Flux 0 or π in the Hubbard model on a chain with four-rings and four sites per cell

Spin-½ electrons move on an infinite one-dimensional lattice with sites A, B, C and D in each cell. Each cell's bonds, with the far end's cell offset in brackets, are of three types:
  α: A–B, A–D
  β: B–C, C–D
  γ: A–A(1)
Coordination numbers are 4 for A, and 2 for B, C and D.

  H = −Σ_bonds t T_ij + Σ_sites U d_i,

with T_ij = Σ_σ (c†_iσ c_jσ + h.c.), n_i = n_i↑ + n_i↓ and d_i = n_i↑ n_i↓. Here t = 1 and U = 3. In a second model t has the opposite sign on A–D, in every cell. Which has the lower ground-state energy per site e, at n = 1/4, 1/2, 3/4, 1 and 5/4 electrons per site?

Bounds are rounded outwards (lower ones down, upper ones up). Gaps come from the printed numbers.

Only the product of signs around a ring matters. The mean diagonal element of the k-th power of the matrix −t_ij sums closed walks of k steps. For k = 2 to 6 it is 2.5, 0, 13.5, 0 and 85 in the first model, and 2.5, 0, 9.5, 0 and 49 in the second, so rings of four sites tell them apart.

Lower bounds come from Anderson's argument. In a symmetry-averaged state equivalent terms have equal means, so one cell of H − μ Σ n_i has the same mean as any cluster operator h with the same total coefficient for each type of term. That mean is at least the lowest level of h over all particle numbers. The equivalent sites are B ~ D. In the second model the symmetries may change signs of c, so within a type a hopping on a reversed bond counts with a minus sign. The coefficients are optimized on the sites A0 B0 C0 A1, and then on A0 B0 C0 D0 A1 B1 C1 D1, there with T_ij and S_i·S_j allowed on further pairs (S_i the spin at i), in 3 s a point. Sites are named by position, so B1 is site B of cell 1. Upper bounds are from matrix-product states of bond dimension up to 56. The gap between the two is given relative to the energy that the upper bound gains over uncorrelated sites, filled at random so as to minimize just the on-site terms.

For the first model at n = 3/4, with sites numbered from 1 as listed, the coefficients on four sites, at μ = −0.08, round to
  h = −2 T_12 − 2 T_23 − T_14 + 3.23 d_1 − 0.23 d_4 + 6 d_2 + 3 d_3 − 0.28 n_1 + 0.36 n_4 + 0.16 n_2 + 0.08 n_3.
With 0, 1, 2, … electrons the lowest levels are about 0.00, −2.91, −4.75, −4.851, −4.851, −3.44, −0.77, 4.80, 12.64. The proved minimum gives e ≥ [−4.8510 − 0.08 × 3]/4 ≥ −1.273.

The table's other lower bounds, including all those on 8 sites, come from separate certificates that are not shown. Unless stated otherwise, what follows uses the better lower bound in each row.
n | model | lower bound, 4 sites | lower bound, 8 sites | upper bound | uncorrelated sites | gap
1/4 | first | −0.676 | −0.666 | −0.588 | 0 | 13%
1/4 | second | −0.676 | −0.595 | −0.494 | 0 | 20%
1/2 | first | −1.136 | −1.011 | −0.945 | 0 | 7.0%
1/2 | second | −1.136 | −0.935 | −0.826 | 0 | 13%
3/4 | first | −1.273 | −1.008 | −0.883 | 0 | 14%
3/4 | second | −1.273 | −1.070 | −0.945 | 0 | 13%
1 | first | −1.182 | −0.844 | −0.709 | 0 | 19%
1 | second | −1.182 | −0.962 | −0.885 | 0 | 8.7%
5/4 | first | −0.523 | −0.258 | −0.134 | 0.750 | 14%
5/4 | second | −0.523 | −0.320 | −0.194 | 0.750 | 13%

The second energy minus the first lies, at
  n = 1/4: between −0.595 + 0.588 = −0.007 and −0.494 + 0.666 = 0.172, so these bounds do not decide. The trial energies differ by 0.094.
  n = 1/2: between −0.935 + 0.945 = 0.01 and −0.826 + 1.011 = 0.185, so the first model is lower.
  n = 3/4: between −1.070 + 0.883 = −0.187 and −0.945 + 1.008 = 0.063, so these bounds do not decide. The trial energies differ by −0.062.
  n = 1: between −0.962 + 0.709 = −0.253 and −0.885 + 0.844 = −0.041, so the second model is lower.
  n = 5/4: between −0.320 + 0.134 = −0.186 and −0.194 + 0.258 = 0.064, so these bounds do not decide. The trial energies differ by −0.06.
The 4-site bound has no ring in it, so it cannot tell the models apart. By continuity the two energies cross between n = 1/2 and 1.